Choosing moments to bound the energy of a triangular bipyramid in the attractive Hubbard model

The five sites have one orbital each, and the nine bonds are 1–2–3–4, 1–3, 1–4, 1–5, 2–4, 2–5 and 3–5. The Hamiltonian is H = −t Σ hᵢⱼ + U Σ nᵢ↑nᵢ↓, where hᵢⱼ = Σσ (c†ᵢσ cⱼσ + h.c.) hops along a bond. Here t = 1 and U = −6, so energies are in units of t.

E₀ is the lowest energy of this finite lattice model with three electrons. Which of 11 families of constraints raise a lower bound on it most cheaply?

Bounds are rounded outwards (lower ones down, upper ones up). Unless stated otherwise, gaps and percentages come from the printed numbers.

The one-electron levels are −3.646, 0, 1 (twice) and 1.646, so three free electrons leave an open shell, with one in the orbital at 0, at a total of −7.29. With the interaction, the best determinant found gives E₀ ≤ −10.1581, and a numerical eigenvector of spin 1/2 over 50 determinants gives E₀ ≤ −10.7475. Their difference, 0.5894, serves as the correlation energy.

A ground state chosen with total Sᶻ = ½ makes the matrix ⟨A†B⟩ positive semidefinite for A, B in any list of operators, and has ⟨A†(Σnᵢ − 3)⟩ = ⟨A†(Sᶻ − ½)⟩ = 0, so the least ⟨H⟩ under these conditions is a lower bound. The first list has 1, cᵢσ, nᵢ, nᵢ↑nᵢ↓, cᵢ↑cᵢ↓, the spins Sᵢ and their adjoints. Operators that lead to an impossible sector are set to annihilate the state. Averaging over the 12 permutations of the sites that preserve H leaves 39 unknown moments, and the bound is −13.2916, which up to rounding is the free value plus U for one pair. No state has the optimal moments found. They make site 1 empty, single and double with probabilities p₀ = 0.770, p₁ = 0.000 and p₂ = 0.230, for which Cauchy–Schwarz limits √(⟨h₁₂⟩² + ⟨h₁₃⟩² + ⟨h₁₄⟩² + ⟨h₁₅⟩²) to √(8p₁)(√p₀ + √p₂) = 0.00, yet they have √(0.919² + 0.919² + 0.756² + 0.756²) = 1.68.

At site 4 the equations of motion are
  [c₄↑, H] = −c₁↑ − c₂↑ − c₃↑ − 6n₄↓c₄↑,
  [n₄↓c₄↑, H] = −6n₄↓c₄↑ − (n₄↓c₁↑ − S⁻₄c₁↓ + c†₁↓c₄↑c₄↓) − (n₄↓c₂↑ − S⁻₄c₂↓ + c†₂↓c₄↑c₄↓) − (n₄↓c₃↑ − S⁻₄c₃↓ + c†₃↓c₄↑c₄↓).
They suggest some of these 11 candidates, each taken together with adjoints, spin-rotated images and i ↔ j:
- Hubbard operators: nᵢ↓cᵢ↑ on the 5 sites
- bond hops: c†ᵢσ cⱼσ′ on the 9 bonds
- bond pairs: cᵢσ cⱼσ′ on the 9 bonds
- spin-dressed electrons: Sᶻᵢcⱼ↑ + S⁻ᵢcⱼ↓ on the 9 bonds
- charge-dressed electrons: nᵢcⱼ↑ on the 9 bonds
- pair-dressed holes: c†ⱼ↓cᵢ↑cᵢ↓ on the 9 bonds
- assisted hops: Σσ (nᵢ,−σ − ½)c†ᵢσ cⱼσ on the 9 bonds
- distant charge dressings: nᵢcₖ↑ on the one pair i, k two bonds apart
- distant pair dressings: c†ₖ↓cᵢ↑cᵢ↓ on the one pair i, k two bonds apart
- four-site density matrices: ρ ⪰ 0 on the 5 connected sets of four
- stationarity conditions: ⟨[H, A†B]⟩ = 0, true of any eigenstate, for A and B of the form cᵢ↑ or nᵢ↓cᵢ↑

Each round tries every candidate left. The table gives the share of the remaining gap that it closes, and in brackets the moments that it adds. Of those that close at least 2% and a third of the round's largest share, the best per added moment is kept. A row ends when its family is kept. We stop after six rounds. Figures for sets whose bounds aren't printed use unrounded values.

candidate | round 1 | round 2 | round 3 | round 4 | round 5 | round 6
Hubbard operators | 85% (14)
bond hops | 89% (54) | 51% (48) | 70% (29) | 76% (25) | 68% (25)
bond pairs | 51% (40) | 37% (34) | 70% (20) | 62% (20) | 54% (20) | 83% (0)
spin-dressed electrons | 63% (58) | 41% (56) | 72% (63) | 83% (62) | 90% (66) | 99% (54)
charge-dressed electrons | 46% (55) | 52% (49) | 91% (46) | 93% (41) | 93% (36) | 85% (36)
pair-dressed holes | 0% (47) | 62% (53)
assisted hops | 46% (66) | 9% (55) | 8% (46) | 12% (46) | 10% (44) | 51% (62)
distant charge dressings | <0.1% (6) | 21% (4) | 43% (9) | 34% (6)
distant pair dressings | 0% (4) | 23% (4) | 51% (10)
four-site density matrices | 98% (1118) | >99.9% (1104) | >99.9% (1051) | >99.9% (1041) | >99.9% (1035) | >99.9% (1010)
stationarity conditions | 0% (12) | 3% (10) | 3% (10) | 1% (10) | 1% (10) | 47% (2)

round | added | moments | largest block | seconds for the kept set | E₀ ≥ | gap/correlation energy
1 | Hubbard operators | 53 | 8 | 0.04 | −11.1345 | 66%
2 | pair-dressed holes | 106 | 13 | 0.09 | −10.8934 | 25%
3 | distant pair dressings | 116 | 14 | 0.1 | −10.8193 | 12%
4 | distant charge dressings | 122 | 15 | 0.08 | −10.7949 | 8.0%
5 | bond hops | 147 | 22 | 0.2 | −10.7626 | 2.6%
6 | bond pairs | 147 | 22 | 0.2 | −10.7501 | 0.44%

The pair-dressed holes work together with the Hubbard operators: they raise the bound by under 0.001 in round 1, but by 0.2411 in round 2. Once the Hubbard operators are in, the gain from four-site density matrices falls from 2.494 to 0.387. Leaving one family out of the final set multiplies its gap by 11 (Hubbard operators), 9.2 (pair-dressed holes), 2.00 (distant pair dressings), 2.5 (distant charge dressings), 8.8 (bond hops) and 5.8 (bond pairs).

Here are some uncertified moments of the optima found, beside the symmetry-averaged trial state's.

moment | round 1 | round 2 | round 6 | trial state
⟨n₁⟩ | 0.475 | 0.473 | 0.382 | 0.377
⟨n₄⟩ | 0.787 | 0.791 | 0.927 | 0.934
⟨n₁↑n₁↓⟩ | 0.130 | 0.118 | 0.071 | 0.069
⟨n₄↑n₄↓⟩ | 0.232 | 0.237 | 0.281 | 0.284
⟨h₁₂⟩ | 0.671 | 0.643 | 0.693 | 0.694
⟨h₁₄⟩ | 0.666 | 0.667 | 0.670 | 0.672

The mean occupations per one-electron orbital, each rounded on its own, are:

level | round 1 | round 2 | round 6 | trial state
−3.646 | 1.746 | 1.746 | 1.768 | 1.769
0.000 | 0.927 | 0.870 | 0.992 | 1.000
1.000 | 0.140 | 0.151 | 0.036 | 0.030
1.646 | 0.048 | 0.081 | 0.169 | 0.170

With the multipliers checked in interval arithmetic, the families kept give −10.7501 ≤ E₀ ≤ −10.7475. For other values of U, here is the bracket with the first list and Hubbard operators, and the share of it that one more family closes.

U | −8 | −2 | 2 | 4 | 8 | 16
E₀ ≤ | −12.379 | −8.154 | −6.683 | −6.257 | −5.732 | −5.243
E₀ ≥ | −12.910 | −8.202 | −6.711 | −6.332 | −5.880 | −5.466
bond hops | 39% | 77% | 74% | 69% | 64% | 61%
bond pairs | 30% | 66% | 62% | 58% | 54% | 49%
spin-dressed electrons | 36% | 72% | 87% | 83% | 78% | 80%
charge-dressed electrons | 48% | 81% | 93% | 80% | 65% | 56%
pair-dressed holes | 52% | 78% | 71% | 63% | 55% | 52%
assisted hops | 8% | 9% | 6% | 10% | 18% | 30%
distant charge dressings | 19% | 25% | 12% | 11% | 12% | 20%
distant pair dressings | 21% | 32% | 25% | 22% | 22% | 26%
four-site density matrices | >99.9% | 99.9% | 99.8% | >99.9% | >99.9% | >99.9%
stationarity conditions | 4% | 1% | 0.3% | 0.5% | 0.4% | 2%